Which orbitals need the T2′ condition

Example 1: dichlorocarbene, in 6-31G

Dichlorocarbene (CCl₂, SMILES Cl[C]Cl, with its heavy atoms numbered from the left). Its nuclei are fixed at these points, in Å:
Cl1 0 −1.394 0.139
C 0 0 −0.786
Cl3 0 1.394 0.139
We keep 18 electrons in 24 localized RHF/6-31G orbitals, and freeze 22 core electrons. Filled in Hartree–Fock: 1 = s(Cl1), 2 = px(Cl1), 3 = p(Cl1), 4 = σ(Cl1–C), 5 = sp(C), 6 = σ(C–Cl3), 7 = s(Cl3), 8 = px(Cl3), 9 = p(Cl3). Empty: 10 = σ*(Cl1–C), 11 = px(C), 12 = σ*(C–Cl3). Outer (empty, and beyond the valence shells): 13–16 = s, px, py, pz on Cl1; 17–20 = s, px, py, pz on C; 21–24 = s, px, py, pz on Cl3.

H is the Hamiltonian in these orbitals, defined by its integrals rounded to doubles, and E₀ is its lowest singlet energy, in this finite basis and not the continuum. Energies are in millihartree, measured from the Hartree–Fock energy, rounded to −956.61903 hartree. Hartree–Fock means the solution that our iterations reach, which need not be the lowest. Bounds are proved, rounding errors included, and other numbers are only computed. The bounds are rounded outwards, and the windows between them come from the printed numbers, as do percentages. A solve can stop short of its optimum, usually by under 0.1 millihartree, so two solves of the same program can differ slightly.

A lower bound L comes from a semidefinite program that writes H − L as a sum of squares, plus terms that vanish at this electron number and spin. The P, Q and G conditions supply the squares O†O in which O is a sum of terms a_p a_q (P), of terms a†_p a†_q (Q), or of terms a†_p a_q and a constant (G). The T2′ condition supplies (C + u)†(C + u) + (C + v)(C + v)†, whose three-body parts cancel. Here C is a sum of cubic terms a†_p a_q a_r, and u and v are sums of single annihilators. We use the doublet part of T2′, in which C has spin ½ and is a sum of terms E_pq a_r, where E_pq = a†_p↑ a_q↑ + a†_p↓ a_q↓. The dual program minimizes the energy over one- and two-electron density matrices that give the vanishing terms a zero mean and no allowed square a negative one. No real state need have these relaxed density matrices. A square's mean is a quadratic form in its coefficients, so each condition says that this form's matrix has no negative eigenvalue. To write it, we normal-order the terms with respect to Hartree–Fock, and count distinct products of spin-orbital operators as orthonormal.

An upper bound comes from a trial state, for which we try two or more choices of orbitals and starting point, suggested by a rough solve with T2′, and keep the most promising. Apart from the bound, we compute the state's second-order perturbation correction, from a random sample of its terms if there are too many to sum.

A selected-CI trial state of about 1 million determinants in localized orbitals gives E₀ ≤ −189.5, and second-order perturbation theory would lower its energy by 1.2. P, Q and G give E₀ ≥ −258.9, so the window between the bounds is 69.4 wide.

The whole T2′ matrix has rows for 24³ = 13824 index triples pqr. It gives E₀ ≥ −193.2, a window of 3.7. To see which orbitals it needs, we now allow only the triples with at least one index in a set A, and let u and v range over all orbitals. Each round tries adding each group of orbitals to A, and keeps the change that gains most per new triple. Where two tries are the same up to symmetry, we may solve just one. We stop once we have 94% of the whole matrix's gain or 70% of its triples, or when only one group is left. A group's change in occupation is the sum of |occupation − Hartree–Fock occupation| over its orbitals.
group | orbitals | change in occupation in the trial state | in the relaxed density matrices of P, Q and G
filled(Cl1) | 1–3 | 0.061 | 0.102
σ(Cl1–C) | 4, 10 | 0.077 | 0.106
sp(C) | 5 | 0.076 | 0.154
σ(C–Cl3) | 6, 12 | 0.077 | 0.106
filled(Cl3) | 7–9 | 0.061 | 0.102
px(C) | 11 | 0.095 | 0.187
outer s(Cl1) | 13 | 0.007 | 0.015
outer p(Cl1) | 14–16 | 0.022 | 0.038
outer s(C) | 17 | 0.007 | 0.011
outer p(C) | 18–20 | 0.014 | 0.024
outer s(Cl3) | 21 | 0.007 | 0.015
outer p(Cl3) | 22–24 | 0.022 | 0.038

Before trying a change, we find the lowest and the fifth-lowest eigenvalue of the enlarged T2′ matrix at the present relaxed density matrices, in thousandths. A negative eigenvalue is a violation, and any above −0.05 is shown as 0. We also find the excess pair energy: how much lower the relaxed density matrices put the mean of H's double excitations ij → ab, from occupied to empty orbitals, than the trial state does. It counts the excitations whose four indices would contain an allowed triple for the first time. We leave it out where it is negligible for every change, and altogether if the relaxed one-electron density matrix, with either none or all of the triples, is far from the trial state's.

Round 1, with A empty.
change | new triples | lowest eigenvalue | fifth | excess pair energy
filled(Cl1) | 4563 | −12.1 | −7.7 | 24.7
σ(Cl1–C) | 3176 | −17.4 | −10.5 | 24.0
sp(C) | 1657 | −20.8 | −7.4 | 12.2
σ(C–Cl3) | 3176 | −17.4 | −10.5 | 24.0
filled(Cl3) | 4563 | −12.1 | −7.7 | 24.7
px(C) | 1657 | −10.7 | −6.9 | 14.6
outer s(Cl1) | 1657 | −3.4 | −2.1 | 7.0
outer p(Cl1) | 4563 | −6.1 | −3.7 | 13.1
outer s(C) | 1657 | −1.3 | −0.6 | 4.4
outer p(C) | 4563 | −2.8 | −1.8 | 10.5
outer s(Cl3) | 1657 | −3.4 | −2.1 | 7.0
outer p(Cl3) | 4563 | −6.1 | −3.7 | 13.1
Gains (here and below, from the unrounded bounds), largest first: filled(Cl1) 13.9, filled(Cl3) 13.9, σ(Cl1–C) 13.7, σ(C–Cl3) 13.7, sp(C) 6.9, outer p(Cl1) 6.1, outer p(Cl3) 6.1, px(C) 4.4, outer p(C) 3.2, outer s(Cl1) 1.1, outer s(Cl3) 1.1, outer s(C) 0.46.
We add σ(Cl1–C), which allows 24³ − 22³ = 3176 triples and gives E₀ ≥ −245.2, a window of 55.7.

Round 2, with A = {4, 10}.
change | new triples | lowest eigenvalue | fifth | excess pair energy
filled(Cl1) | 3789 | −11.2 | −6.6 | 12.6
sp(C) | 1387 | −17.7 | −6.1 | 7.7
σ(C–Cl3) | 2648 | −15.7 | −9.1 | 16.2
filled(Cl3) | 3789 | −11.9 | −8.3 | 20.2
px(C) | 1387 | −11.3 | −5.5 | 9.9
outer s(Cl1) | 1387 | −4.0 | −2.3 | 4.8
outer p(Cl1) | 3789 | −6.5 | −3.6 | 6.8
outer s(C) | 1387 | −1.7 | −1.4 | 2.9
outer p(C) | 3789 | −2.8 | −2.3 | 6.3
outer s(Cl3) | 1387 | −3.8 | −2.5 | 6.1
outer p(Cl3) | 3789 | −6.6 | −4.0 | 11.8
Gains, largest first: filled(Cl3) 18.6, σ(C–Cl3) 17.1, filled(Cl1) 16.5, sp(C) 11.8, px(C) 10.0, outer p(Cl1) 8.8, outer p(Cl3) 8.2, outer p(C) 7.2, outer s(Cl1) 4.2, outer s(C) 3.1, outer s(Cl3) 2.8.
We add sp(C), which allows 24³ − 21³ = 4563 triples and gives E₀ ≥ −233.4, a window of 43.9.

Round 3, with A = {4, 5, 10}.
change | new triples | lowest eigenvalue | fifth | excess pair energy
filled(Cl1) | 3429 | −9.5 | −4.7 | 10.8
σ(C–Cl3) | 2402 | −13.5 | −6.0 | 13.0
filled(Cl3) | 3429 | −10.5 | −7.6 | 18.0
px(C) | 1261 | −7.4 | −3.6 | 6.9
outer s(Cl1) | 1261 | −3.7 | −2.2 | 4.0
outer p(Cl1) | 3429 | −5.7 | −3.1 | 6.0
outer s(C) | 1261 | −1.6 | −0.9 | 1.4
outer p(C) | 3429 | −2.4 | −1.8 | 3.6
outer s(Cl3) | 1261 | −4.0 | −2.6 | 5.5
outer p(Cl3) | 3429 | −6.8 | −4.0 | 10.4
Gains, largest first: filled(Cl3) 18.4, σ(C–Cl3) 15.9, filled(Cl1) 15.1, outer p(Cl3) 8.7, px(C) 8.2, outer p(Cl1) 8.1, outer p(C) 5.5, outer s(Cl1) 4.0, outer s(Cl3) 3.3, outer s(C) 2.6.
We add σ(C–Cl3), which allows 24³ − 19³ = 6965 triples and gives E₀ ≥ −217.5, a window of 28.0.

Round 4, with A = {4–6, 10, 12}.
change | new triples | lowest eigenvalue | fifth | excess pair energy
filled(Cl1) | 2763 | −8.0 | −3.7 | 8.4
filled(Cl3) | 2763 | −8.0 | −3.7 | 8.4
px(C) | 1027 | −4.9 | −2.7 | 3.6
outer s(Cl1) | 1027 | −3.1 | −1.8 | 3.5
outer p(Cl1) | 2763 | −4.8 | −2.5 | 5.1
outer s(C) | 1027 | −1.0 | −0.6 | 0.8
outer p(C) | 2763 | −1.6 | −1.2 | 1.8
outer s(Cl3) | 1027 | −3.1 | −1.8 | 3.5
outer p(Cl3) | 2763 | −4.8 | −2.5 | 5.1
Gains, largest first: filled(Cl1) 12.9, filled(Cl3) 12.9, outer p(Cl1) 7.1, outer p(Cl3) 7.1, px(C) 6.2, outer s(Cl1) 3.6, outer p(C) 3.6, outer s(Cl3) 3.6, outer s(C) 1.6.
We add px(C), which allows 24³ − 18³ = 7992 triples and gives E₀ ≥ −211.4, a window of 21.9.

Round 5, with A = {4–6, 10–12}.
change | new triples | lowest eigenvalue | fifth | excess pair energy
filled(Cl1) | 2457 | −5.2 | −3.1 | 6.0
filled(Cl3) | 2457 | −5.2 | −3.1 | 6.0
outer s(Cl1) | 919 | −2.8 | −1.7 | 3.1
outer p(Cl1) | 2457 | −3.9 | −2.2 | 4.2
outer s(C) | 919 | −0.8 | −0.4 | 0.7
outer p(C) | 2457 | −1.3 | −1.0 | 1.4
outer s(Cl3) | 919 | −2.8 | −1.7 | 3.1
outer p(Cl3) | 2457 | −3.9 | −2.2 | 4.2
Gains, largest first: filled(Cl1) 10.3, filled(Cl3) 10.3, outer p(Cl1) 6.4, outer p(Cl3) 6.4, outer s(Cl1) 3.5, outer s(Cl3) 3.5, outer p(C) 2.6, outer s(C) 1.1.
We add filled(Cl1), which allows 24³ − 15³ = 10449 triples and gives E₀ ≥ −201.1, a window of 11.6.

So 76% of the triples gain 57.8 of the possible 65.7, or 88%.

Example 2: the singlet CClN (SMILES [C]=NCl), in 6-31G

The definitions and methods carry over from above, with every symbol now referring to this example.

The singlet CClN (SMILES [C]=NCl). Its nuclei are fixed at these points, in Å:
C 0 0 1.861
N 0 0 0.704
Cl 0 0 −0.947
We keep 16 electrons in 24 localized RHF/6-31G orbitals, and freeze 14 core electrons. Filled in Hartree–Fock: 1 = sp(C), 2 = σ(C–N), 3 = πx(C–N), 4 = πy(C–N), 5 = σ(N–Cl), 6 = s(Cl), 7 = px(Cl), 8 = py(Cl). Empty: 9 = σ*(C–N), 10 = πx*(C–N), 11 = πy*(C–N), 12 = σ*(N–Cl). Outer (empty, and beyond the valence shells): 13–16 = s, px, py, pz on C; 17–20 = s, px, py, pz on N; 21–24 = s, px, py, pz on Cl.

Energies are in millihartree, measured from the Hartree–Fock energy, rounded to −551.61962 hartree.

A selected-CI trial state of about 1 million determinants in localized orbitals gives E₀ ≤ −254.6, and second-order perturbation theory would lower its energy by 0.83. P, Q and G give E₀ ≥ −330.0, so the window between the bounds is 75.4 wide.

The whole T2′ matrix has rows for 24³ = 13824 index triples pqr. It gives E₀ ≥ −258.1, a window of 3.5. To see which orbitals it needs, we now allow only the triples with at least two indices in a set A, and let u and v range over all orbitals. Each round tries adding each group of orbitals to A, and also loosening the rule so that a triple needs one index fewer in A, and keeps the change that gains most per new triple.
group | orbitals | change in occupation in the trial state | in the relaxed density matrices of P, Q and G
sp(C) | 1 | 0.056 | 0.110
σ(C–N) | 2, 9 | 0.039 | 0.054
πx(C–N) | 3, 10 | 0.134 | 0.185
πy(C–N) | 4, 11 | 0.134 | 0.185
σ(N–Cl) | 5, 12 | 0.095 | 0.152
s(Cl) | 6 | 0.014 | 0.019
px(Cl) | 7 | 0.016 | 0.030
py(Cl) | 8 | 0.016 | 0.030
outer(C) | 13–16 | 0.020 | 0.033
outer(N) | 17–20 | 0.023 | 0.036
outer(Cl) | 21–24 | 0.028 | 0.049

Round 1, with A empty.
change | new triples | lowest eigenvalue | fifth | excess pair energy
sp(C) | 70 | −3.1 | 0 | 7.9
σ(C–N) | 272 | −1.6 | −0.3 | 13.3
πx(C–N) | 272 | −10.7 | −6.3 | 19.1
πy(C–N) | 272 | −10.7 | −6.3 | 19.1
σ(N–Cl) | 272 | −1.8 | 0 | 13.7
s(Cl) | 70 | 0 | 0 | 2.7
px(Cl) | 70 | 0 | 0 | 1.3
py(Cl) | 70 | 0 | 0 | 1.3
outer(C) | 1024 | −0.2 | 0 | 3.9
outer(N) | 1024 | −0.3 | 0 | 8.5
outer(Cl) | 1024 | −2.3 | −1.4 | 7.8
Gains (here and below, from the unrounded bounds), largest first: πx(C–N) 0.97, πy(C–N) 0.97, outer(Cl) 0.85, σ(C–N) 0.07, σ(N–Cl) 0.07, sp(C) 0.05, outer(C) 0.01, s(Cl) 0.00, px(Cl) 0.00, py(Cl) 0.00, outer(N) 0.00.
We add πx(C–N), which allows 2³ + 3·2²·22 = 272 triples and gives E₀ ≥ −329.0, a window of 74.4.

Round 2, with A = {3, 10}.
change | new triples | lowest eigenvalue | fifth | excess pair energy
sp(C) | 322 | −12.8 | −9.0 | 7.1
σ(C–N) | 752 | −4.8 | −3.5 | 12.4
πy(C–N) | 752 | −19.1 | −12.8 | 15.3
σ(N–Cl) | 752 | −7.2 | −5.0 | 13.8
s(Cl) | 322 | −1.1 | −0.5 | 3.0
px(Cl) | 322 | −6.8 | −3.3 | 4.0
py(Cl) | 322 | −2.6 | −0.6 | 1.8
outer(C) | 1888 | −3.2 | −1.5 | 4.8
outer(N) | 1888 | −4.3 | −2.7 | 9.6
outer(Cl) | 1888 | −3.6 | −2.3 | 8.6
looser rule | 2904 | −24.9 | −16.9 | 9.2
Gains, largest first: looser rule 17.0, πy(C–N) 4.8, outer(N) 2.6, sp(C) 2.3, σ(C–N) 2.3, σ(N–Cl) 2.2, outer(Cl) 1.7, outer(C) 1.5, px(Cl) 0.89, py(Cl) 0.17, s(Cl) 0.07.
We add sp(C), which allows 3³ + 3·3²·21 = 594 triples and gives E₀ ≥ −326.7, a window of 72.1.

Round 3, with A = {1, 3, 10}.
change | new triples | lowest eigenvalue | fifth | excess pair energy
σ(C–N) | 956 | −7.6 | −4.6 | 12.6
πy(C–N) | 956 | −18.2 | −10.9 | 14.8
σ(N–Cl) | 956 | −12.4 | −7.4 | 15.4
s(Cl) | 430 | −1.7 | −0.9 | 3.2
px(Cl) | 430 | −4.4 | −3.0 | 3.8
py(Cl) | 430 | −4.8 | −1.6 | 2.2
outer(C) | 2248 | −4.9 | −2.7 | 3.1
outer(N) | 2248 | −5.1 | −3.3 | 10.0
outer(Cl) | 2248 | −4.2 | −3.0 | 8.7
looser rule | 3969 | −26.2 | −14.9 | 12.5
Gains, largest first: looser rule 22.1, πy(C–N) 7.9, σ(C–N) 5.8, σ(N–Cl) 5.4, outer(N) 4.7, outer(C) 3.8, outer(Cl) 2.5, px(Cl) 1.1, py(Cl) 0.59, s(Cl) 0.27.
We add πy(C–N), which allows 5³ + 3·5²·19 = 1550 triples and gives E₀ ≥ −318.8, a window of 64.2.

Round 4, with A = {1, 3, 4, 10, 11}.
change | new triples | lowest eigenvalue | fifth | excess pair energy
σ(C–N) | 1292 | −7.9 | −5.4 | 11.6
σ(N–Cl) | 1292 | −9.8 | −6.4 | 13.7
s(Cl) | 610 | −2.3 | −1.6 | 3.5
px(Cl) | 610 | −5.6 | −2.3 | 3.5
py(Cl) | 610 | −5.6 | −2.3 | 3.5
outer(C) | 2824 | −6.7 | −3.2 | 3.4
outer(N) | 2824 | −7.0 | −3.7 | 10.1
outer(Cl) | 2824 | −6.6 | −4.4 | 8.9
looser rule | 5415 | −18.9 | −13.4 | 14.3
Gains, largest first: looser rule 28.8, σ(C–N) 13.9, σ(N–Cl) 12.3, outer(N) 9.9, outer(C) 7.5, outer(Cl) 4.3, px(Cl) 2.1, py(Cl) 2.1, s(Cl) 0.99.
We add σ(C–N), which allows 7³ + 3·7²·17 = 2842 triples and gives E₀ ≥ −304.9, a window of 50.3.

Round 5, with A = {1–4, 9–11}.
change | new triples | lowest eigenvalue | fifth | excess pair energy
σ(N–Cl) | 1532 | −9.7 | −5.6 | 12.9
s(Cl) | 742 | −2.5 | −1.6 | 3.5
px(Cl) | 742 | −5.6 | −2.0 | 3.4
py(Cl) | 742 | −5.6 | −2.0 | 3.4
outer(C) | 3208 | −5.3 | −2.6 | 1.5
outer(N) | 3208 | −4.5 | −2.9 | 5.5
outer(Cl) | 3208 | −6.9 | −4.8 | 8.9
looser rule | 6069 | −15.6 | −9.5 | 8.9
Gains, largest first: looser rule 26.1, σ(N–Cl) 18.0, outer(N) 10.3, outer(C) 8.2, outer(Cl) 5.9, px(Cl) 3.1, py(Cl) 3.1, s(Cl) 1.8.
We add σ(N–Cl), which allows 9³ + 3·9²·15 = 4374 triples and gives E₀ ≥ −286.9, a window of 32.3.

Round 6, with A = {1–5, 9–12}.
change | new triples | lowest eigenvalue | fifth | excess pair energy
s(Cl) | 826 | −2.8 | −2.0 | 4.6
px(Cl) | 826 | −4.2 | −1.9 | 3.4
py(Cl) | 826 | −4.2 | −1.9 | 3.4
outer(C) | 3400 | −3.5 | −1.7 | 0.9
outer(N) | 3400 | −3.7 | −2.5 | 3.7
outer(Cl) | 3400 | −7.6 | −5.0 | 9.1
looser rule | 6075 | −9.5 | −6.3 | 6.7
Gains, largest first: looser rule 21.4, outer(Cl) 11.6, outer(N) 8.9, outer(C) 6.9, s(Cl) 4.3, px(Cl) 4.0, py(Cl) 4.0.
We add s(Cl), which allows 10³ + 3·10²·14 = 5200 triples and gives E₀ ≥ −282.7, a window of 28.1.

Round 7, with A = {1–6, 9–12}.
change | new triples | lowest eigenvalue | fifth | excess pair energy
px(Cl) | 850 | −3.5 | −1.6 | 4.1
py(Cl) | 850 | −3.5 | −1.6 | 4.1
outer(C) | 3424 | −3.4 | −1.7 | 0.8
outer(N) | 3424 | −3.5 | −2.3 | 2.8
outer(Cl) | 3424 | −4.9 | −3.9 | 6.2
looser rule | 5880 | −7.1 | −5.1 | 6.2
Gains, largest first: looser rule 20.7, outer(Cl) 11.2, outer(N) 8.5, outer(C) 6.9, px(Cl) 4.7, py(Cl) 4.7.
We add px(Cl), which allows 11³ + 3·11²·13 = 6050 triples and gives E₀ ≥ −278.0, a window of 23.4.

Round 8, with A = {1–7, 9–12}.
change | new triples | lowest eigenvalue | fifth | excess pair energy
py(Cl) | 862 | −4.3 | −2.2 | 4.5
outer(C) | 3400 | −3.0 | −1.6 | 0.5
outer(N) | 3400 | −3.0 | −2.0 | 1.5
outer(Cl) | 3400 | −4.3 | −3.0 | 3.4
looser rule | 5577 | −5.1 | −4.0 | 3.8
Gains, largest first: looser rule 17.7, outer(Cl) 9.4, py(Cl) 8.1, outer(N) 7.4, outer(C) 6.3.
We add py(Cl), which allows 12³ + 3·12²·12 = 6912 triples and gives E₀ ≥ −269.8, a window of 15.2.

Round 9, with A = {1–12}.
change | new triples | lowest eigenvalue | fifth
outer(C) | 3328 | −2.0 | −1.3
outer(N) | 3328 | −1.9 | −1.1
outer(Cl) | 3328 | −2.8 | −1.3
looser rule | 5184 | −3.0 | −2.1
Gains, largest first: looser rule 11.5, outer(N) 5.6, outer(Cl) 5.6, outer(C) 5.3.
We loosen the rule to at least one index in A, which allows 24³ − 12³ = 12096 triples and gives E₀ ≥ −258.3, a window of 3.7.

So 88% of the triples gain 71.7 of the possible 71.9, or 100%.

Example 3: the cation C₂H₄ClO₂⁺ (SMILES OC[C+](O)Cl) with its C3–O4 bond stretched to 2.40 Å, in the valence orbitals of 6-31G

The definitions and methods carry over from above, with every symbol now referring to this example.

The cation C₂H₄ClO₂⁺ (SMILES OC[C+](O)Cl, with its heavy atoms numbered from the left), with its C3–O4 bond stretched from 1.26 to 2.40 Å. Its nuclei are fixed at these points, in Å:
O1 −0.304 2.104 0
C2 −1.034 0.913 0
C3 −0.027 −0.187 0
O4 2.299 0.403 0
Cl −0.457 −1.783 0
H6 −0.882 2.878 0
H7 −1.685 0.811 0.885
H8 −1.685 0.811 −0.885
H9 2.431 1.393 0
We keep 30 electrons in 24 localized RHF/6-31G valence orbitals, freeze 18 core electrons and leave out everything beyond the span of the intrinsic atomic orbitals (built on a minimal ANO-RCC basis). Filled in Hartree–Fock: 1 = sp(O1), 2 = pz(O1), 3 = σ(O1–C2), 4 = σ(O1–H6), 5 = σ(C2–C3), 6 = σ(C2–H7), 7 = σ(C2–H8), 8 = σ(C3–O4), 9 = σ(C3–Cl), 10 = sp(O4), 11 = pz(O4), 12 = σ(O4–H9), 13 = s(Cl), 14 = pz(Cl), 15 = p(Cl). Empty: 16 = σ*(O1–C2), 17 = σ*(O1–H6), 18 = σ*(C2–C3), 19 = σ*(C2–H7), 20 = σ*(C2–H8), 21 = pz(C3), 22 = σ*(C3–O4), 23 = σ*(C3–Cl), 24 = σ*(O4–H9).

Energies are in millihartree, measured from the Hartree–Fock energy, rounded to −686.57247 hartree.

A selected-CI trial state of about 500,000 determinants in localized orbitals gives E₀ ≤ −310.7, and second-order perturbation theory would lower its energy by 2.3. P, Q and G give E₀ ≥ −410.7, so the window between the bounds is 100.0 wide.

The whole T2′ matrix has rows for 24³ = 13824 index triples pqr. It gives E₀ ≥ −323.0, a window of 12.3. To see which orbitals it needs, we now allow only the triples with at least one index in a set A, and let u and v range over all orbitals. Each round tries adding each group of orbitals to A, and keeps the change that gains most per new triple.
group | orbitals | change in occupation in the trial state | in the relaxed density matrices of P, Q and G
filled(O1) | 1, 2 | 0.010 | 0.055
σ(O1–C2) | 3, 16 | 0.057 | 0.084
σ(O1–H6) | 4, 17 | 0.042 | 0.058
σ(C2–C3) | 5, 18 | 0.079 | 0.123
C2–H bonds | 6, 7, 19, 20 | 0.104 | 0.173
σ(C3–O4) | 8, 22 | 0.721 | 0.848
σ(C3–Cl) | 9, 23 | 0.086 | 0.115
filled(O4) | 10, 11 | 0.035 | 0.242
σ(O4–H9) | 12, 24 | 0.060 | 0.072
filled(Cl) | 13–15 | 0.092 | 0.119
pz(C3) | 21 | 0.091 | 0.295

Round 1, with A empty.
change | new triples | lowest eigenvalue | fifth
filled(O1) | 3176 | −5.9 | −4.4
σ(O1–C2) | 3176 | −23.8 | −13.9
σ(O1–H6) | 3176 | −20.2 | −8.7
σ(C2–C3) | 3176 | −29.1 | −16.5
C2–H bonds | 5824 | −32.6 | −20.9
σ(C3–O4) | 3176 | −53.1 | −24.6
σ(C3–Cl) | 3176 | −25.4 | −14.8
filled(O4) | 3176 | −11.3 | −5.3
σ(O4–H9) | 3176 | −24.9 | −8.9
filled(Cl) | 4563 | −11.1 | −7.0
pz(C3) | 1657 | −20.7 | −9.6
Gains (here and below, from the unrounded bounds), largest first: C2–H bonds 27.3, σ(C2–C3) 19.1, σ(O1–C2) 15.0, σ(C3–O4) 13.0, σ(C3–Cl) 11.6, σ(O1–H6) 7.9, σ(O4–H9) 6.2, filled(Cl) 5.4, pz(C3) 4.6, filled(O1) 3.6, filled(O4) 2.5.
We add σ(C2–C3), which allows 24³ − 22³ = 3176 triples and gives E₀ ≥ −391.5, a window of 80.8.

Round 2, with A = {5, 18}.
change | new triples | lowest eigenvalue | fifth
filled(O1) | 2648 | −7.2 | −6.0
σ(O1–C2) | 2648 | −24.2 | −10.9
σ(O1–H6) | 2648 | −19.3 | −7.7
C2–H bonds | 4816 | −23.7 | −16.1
σ(C3–O4) | 2648 | −46.3 | −21.8
σ(C3–Cl) | 2648 | −22.1 | −12.5
filled(O4) | 2648 | −11.6 | −5.4
σ(O4–H9) | 2648 | −25.8 | −8.3
filled(Cl) | 3789 | −11.5 | −8.0
pz(C3) | 1387 | −20.3 | −10.3
Gains, largest first: C2–H bonds 25.6, σ(O1–C2) 18.2, σ(C3–O4) 18.0, σ(C3–Cl) 13.5, pz(C3) 10.3, filled(Cl) 9.3, σ(O1–H6) 8.5, filled(O1) 6.8, σ(O4–H9) 6.6, filled(O4) 4.3.
We add pz(C3), which allows 24³ − 21³ = 4563 triples and gives E₀ ≥ −381.2, a window of 70.5.

Round 3, with A = {5, 18, 21}.
change | new triples | lowest eigenvalue | fifth
filled(O1) | 2402 | −7.1 | −5.6
σ(O1–C2) | 2402 | −22.5 | −9.8
σ(O1–H6) | 2402 | −17.8 | −7.6
C2–H bonds | 4348 | −20.3 | −13.8
σ(C3–O4) | 2402 | −39.7 | −13.2
σ(C3–Cl) | 2402 | −19.1 | −9.4
filled(O4) | 2402 | −11.0 | −4.7
σ(O4–H9) | 2402 | −25.4 | −8.2
filled(Cl) | 3429 | −9.5 | −6.2
Gains, largest first: C2–H bonds 23.7, σ(O1–C2) 18.2, σ(C3–O4) 16.0, σ(C3–Cl) 12.6, σ(O1–H6) 8.3, filled(Cl) 8.1, filled(O1) 6.7, σ(O4–H9) 6.6, filled(O4) 4.0.
We add σ(O1–C2), which allows 24³ − 19³ = 6965 triples and gives E₀ ≥ −363.1, a window of 52.4.

Round 4, with A = {3, 5, 16, 18, 21}.
change | new triples | lowest eigenvalue | fifth
filled(O1) | 1946 | −3.4 | −2.6
σ(O1–H6) | 1946 | −11.0 | −4.2
C2–H bonds | 3484 | −14.5 | −7.6
σ(C3–O4) | 1946 | −36.0 | −12.2
σ(C3–Cl) | 1946 | −15.6 | −8.7
filled(O4) | 1946 | −9.5 | −4.4
σ(O4–H9) | 1946 | −19.8 | −7.4
filled(Cl) | 2763 | −8.8 | −5.8
Gains, largest first: σ(C3–O4) 15.0, C2–H bonds 15.0, σ(C3–Cl) 11.5, filled(Cl) 7.5, σ(O4–H9) 6.5, σ(O1–H6) 4.6, filled(O4) 3.9, filled(O1) 3.8.
We add σ(C3–O4), which allows 24³ − 17³ = 8911 triples and gives E₀ ≥ −348.0, a window of 37.3.

Round 5, with A = {3, 5, 8, 16, 18, 21, 22}.
change | new triples | lowest eigenvalue | fifth
filled(O1) | 1538 | −3.0 | −2.0
σ(O1–H6) | 1538 | −9.6 | −3.1
C2–H bonds | 2716 | −11.8 | −5.9
σ(C3–Cl) | 1538 | −9.7 | −3.8
filled(O4) | 1538 | −6.3 | −3.2
σ(O4–H9) | 1538 | −16.3 | −3.7
filled(Cl) | 2169 | −3.8 | −2.3
Gains, largest first: C2–H bonds 12.9, σ(C3–Cl) 6.8, σ(O4–H9) 4.3, σ(O1–H6) 4.2, filled(Cl) 4.0, filled(O1) 3.3, filled(O4) 2.8.
We add C2–H bonds, which allows 24³ − 13³ = 11627 triples and gives E₀ ≥ −335.1, a window of 24.4.

So 84% of the triples gain 75.6 of the possible 87.7, or 86%.

Example 4: ScCl₂⁺ with its Sc–Cl2 and Sc–Cl3 bonds stretched to 4.65 Å (singlet), in 6-31G

The definitions and methods carry over from above, with every symbol now referring to this example.

ScCl₂⁺, linear at the metal, with its Sc–Cl2 and Sc–Cl3 bonds stretched from 2.22 to 4.65 Å. Its nuclei are fixed at these points, in Å:
Sc 0 0 0
Cl2 0 0 4.65
Cl3 0 0 −4.65
We keep 16 electrons in 34 localized RHF/6-31G orbitals, and freeze 38 core electrons. Filled in Hartree–Fock: 1 = σ(Cl2–Sc–Cl3), 2 = s(Cl2), 3 = px(Cl2), 4 = py(Cl2), 5 = pz(Cl2) + pz(Cl3), 6 = s(Cl3), 7 = px(Cl3), 8 = py(Cl3). Empty: 9 = sd(Sc), 10 = dxy(Sc), 11 = dx²−y²(Sc), 12 = dyz(Sc), 13 = dxz(Sc), 14 = σ*(Cl2–Sc–Cl3). Outer (empty, and beyond the valence shells): 15–26 = s, px, py, pz, px′, py′, pz′, dxy, dyz, dz², dxz, dx²−y² on Sc; 27–30 = s, px, py, pz on Cl2; 31–34 = s, px, py, pz on Cl3.

Energies are in millihartree, measured from the Hartree–Fock energy, rounded to −1678.08481 hartree.

A selected-CI trial state of about 2 million determinants in atom-centred orbitals gives E₀ ≤ −341.4, and second-order perturbation theory would lower its energy by 0.04. P, Q and G give E₀ ≥ −370.7, so the window between the bounds is 29.3 wide.

The whole T2′ matrix has rows for 34³ = 39304 index triples pqr. It gives E₀ ≥ −347.8, a window of 6.4. To see which orbitals it needs, we now allow only the triples with all three indices in a set A, and let u and v range over all orbitals. Each round tries adding each group of orbitals to A, and also loosening the rule so that a triple needs one index fewer in A, and keeps the change that gains most per new triple.
group | orbitals | change in occupation in the trial state | in the relaxed density matrices of P, Q and G
σ(Cl2–Sc–Cl3) | 1, 14 | 2.391 | 2.231
filled(Cl2) | 2–4 | 1.022 | 0.782
mixed(5) | 5 | 0.069 | 0.244
filled(Cl3) | 6–8 | 1.022 | 0.782
empty(Sc) | 9–13 | 0.989 | 1.068
outer s(Sc) | 15 | 0.015 | 0.014
outer p(Sc) | 16–21 | 0.051 | 0.044
outer d(Sc) | 22–26 | 0.003 | 0.004
outer s(Cl2) | 27 | 0.008 | 0.014
outer p(Cl2) | 28–30 | 0.030 | 0.040
outer s(Cl3) | 31 | 0.008 | 0.014
outer p(Cl3) | 32–34 | 0.030 | 0.040

We start with σ(Cl2–Sc–Cl3) and filled(Cl2), where the trial state changes the occupations most. That allows 5³ = 125 triples and gives E₀ ≥ −370.7, a window of 29.3.

Round 1, with A = {1–4, 14}.
change | new triples | lowest eigenvalue | fifth
mixed(5) | 91 | −0.2 | 0
filled(Cl3) | 387 | −1.7 | −1.0
empty(Sc) | 875 | −15.6 | −0.4
outer s(Sc) | 91 | 0 | 0
outer p(Sc) | 1206 | −0.1 | 0
outer d(Sc) | 875 | 0 | 0
outer s(Cl2) | 91 | −1.0 | 0
outer p(Cl2) | 387 | −1.6 | −0.7
outer s(Cl3) | 91 | 0 | 0
outer p(Cl3) | 387 | 0 | 0
looser rule | 2175 | −4.5 | −2.9
Gains (here and below, from the unrounded bounds), largest first: looser rule 2.0, outer p(Cl2) 0.44, empty(Sc) 0.17, outer s(Cl2) 0.09, outer s(Sc) 0.01, outer p(Sc) 0.01, outer d(Sc) 0.01, outer s(Cl3) 0.01, mixed(5) 0.00, filled(Cl3) 0.00, outer p(Cl3) 0.00.
We add outer p(Cl2), which allows 8³ = 512 triples and gives E₀ ≥ −370.3, a window of 28.9.

Round 2, with A = {1–4, 14, 28–30}.
change | new triples | lowest eigenvalue | fifth
mixed(5) | 217 | −2.9 | −0.5
filled(Cl3) | 819 | −1.5 | −1.1
empty(Sc) | 1685 | −18.4 | −1.3
outer s(Sc) | 217 | −0.1 | 0
outer p(Sc) | 2232 | −0.9 | −0.3
outer d(Sc) | 1685 | 0 | 0
outer s(Cl2) | 217 | −5.0 | −2.9
outer s(Cl3) | 217 | 0 | 0
outer p(Cl3) | 819 | −0.1 | 0
looser rule | 4992 | −7.8 | −4.6
Gains, largest first: looser rule 7.1, outer s(Cl2) 4.0, mixed(5) 1.3, outer p(Sc) 0.48, empty(Sc) 0.32, filled(Cl3) 0.04, outer p(Cl3) 0.04, outer s(Sc) 0.02, outer d(Sc) 0.02, outer s(Cl3) 0.01.
We add outer s(Cl2), which allows 9³ = 729 triples and gives E₀ ≥ −366.3, a window of 24.9.

Round 3, with A = {1–4, 14, 27–30}.
change | new triples | lowest eigenvalue | fifth
mixed(5) | 271 | −4.3 | −1.2
filled(Cl3) | 999 | −1.1 | −0.4
empty(Sc) | 2015 | −19.0 | −1.5
outer s(Sc) | 271 | −0.1 | −0.1
outer p(Sc) | 2646 | −1.6 | −1.1
outer d(Sc) | 2015 | −0.1 | 0
outer s(Cl3) | 271 | 0 | 0
outer p(Cl3) | 999 | −0.4 | −0.1
looser rule | 6075 | −8.1 | −3.4
Gains, largest first: looser rule 4.4, mixed(5) 3.5, outer p(Sc) 1.6, empty(Sc) 0.54, outer p(Cl3) 0.09, outer s(Sc) 0.07, outer d(Sc) 0.03, filled(Cl3) 0.01, outer s(Cl3) 0.01.
We add mixed(5), which allows 10³ = 1000 triples and gives E₀ ≥ −362.8, a window of 21.4.

Round 4, with A = {1–5, 14, 27–30}.
change | new triples | lowest eigenvalue | fifth
filled(Cl3) | 1197 | −1.5 | −0.9
empty(Sc) | 2375 | −20.6 | −3.6
outer s(Sc) | 331 | −0.3 | −0.1
outer p(Sc) | 3096 | −2.5 | −1.3
outer d(Sc) | 2375 | −0.1 | 0
outer s(Cl3) | 331 | −0.7 | −0.1
outer p(Cl3) | 1197 | −0.9 | −0.3
looser rule | 7200 | −11.3 | −3.2
Gains, largest first: looser rule 2.8, outer p(Sc) 1.9, empty(Sc) 0.84, outer s(Sc) 0.16, filled(Cl3) 0.11, outer d(Sc) 0.06, outer s(Cl3) 0.06, outer p(Cl3) 0.06.
We add outer p(Sc), which allows 16³ = 4096 triples and gives E₀ ≥ −360.9, a window of 19.5.

Round 5, with A = {1–5, 14, 16–21, 27–30}.
change | new triples | lowest eigenvalue | fifth
filled(Cl3) | 2763 | −1.9 | −1.4
empty(Sc) | 5165 | −26.5 | −4.2
outer s(Sc) | 817 | −0.5 | −0.3
outer d(Sc) | 5165 | −0.3 | −0.2
outer s(Cl3) | 817 | −1.0 | −0.2
outer p(Cl3) | 2763 | −1.6 | −0.5
looser rule | 13824 | −12.7 | −2.5
Gains, largest first: looser rule 1.2, empty(Sc) 1.0, outer s(Sc) 0.31, outer p(Cl3) 0.20, outer d(Sc) 0.18, filled(Cl3) 0.14, outer s(Cl3) 0.08.
We add outer s(Sc), which allows 17³ = 4913 triples and gives E₀ ≥ −360.5, a window of 19.1.

Round 6, with A = {1–5, 14–21, 27–30}.
change | new triples | lowest eigenvalue | fifth
filled(Cl3) | 3087 | −2.4 | −1.4
empty(Sc) | 5735 | −28.0 | −4.5
outer d(Sc) | 5735 | −0.2 | −0.1
outer s(Cl3) | 919 | −1.2 | −0.3
outer p(Cl3) | 3087 | −1.8 | −0.6
looser rule | 14739 | −11.2 | −2.3
Gains, largest first: looser rule 1.1, empty(Sc) 1.0, outer p(Cl3) 0.19, filled(Cl3) 0.13, outer s(Cl3) 0.09, outer d(Sc) 0.08.
We add empty(Sc), which allows 22³ = 10648 triples and gives E₀ ≥ −359.5, a window of 18.1.

Round 7, with A = {1–5, 9–21, 27–30}.
change | new triples | lowest eigenvalue | fifth
filled(Cl3) | 4977 | −9.1 | −3.4
outer d(Sc) | 9035 | −0.3 | −0.1
outer s(Cl3) | 1519 | −0.8 | −0.2
outer p(Cl3) | 4977 | −1.9 | −0.8
looser rule | 17424 | −8.1 | −3.3
Gains, largest first: looser rule 0.85, filled(Cl3) 0.30, outer d(Sc) 0.27, outer p(Cl3) 0.22, outer s(Cl3) 0.12.
We add outer s(Cl3), which allows 23³ = 12167 triples and gives E₀ ≥ −359.4, a window of 18.0.

Round 8, with A = {1–5, 9–21, 27–31}.
change | new triples | lowest eigenvalue | fifth
filled(Cl3) | 5409 | −9.6 | −4.4
outer d(Sc) | 9785 | −0.5 | −0.2
outer p(Cl3) | 5409 | −2.9 | −1.2
looser rule | 17457 | −8.3 | −3.9
Gains, largest first: looser rule 1.0, filled(Cl3) 0.89, outer p(Cl3) 0.46, outer d(Sc) 0.30.
We add filled(Cl3), which allows 26³ = 17576 triples and gives E₀ ≥ −358.5, a window of 17.1.

Round 9, with A = {1–21, 27–31}.
change | new triples | lowest eigenvalue | fifth
outer d(Sc) | 12215 | −0.4 | −0.1
outer p(Cl3) | 6813 | −7.7 | −5.3
looser rule | 16224 | −7.2 | −4.3
Gains, largest first: outer p(Cl3) 10.5, looser rule 10.4, outer d(Sc) 0.39.
We add outer p(Cl3), which allows 29³ = 24389 triples and gives E₀ ≥ −348.0, a window of 6.6.

So 62% of the triples gain 22.7 of the possible 22.9, or 99%.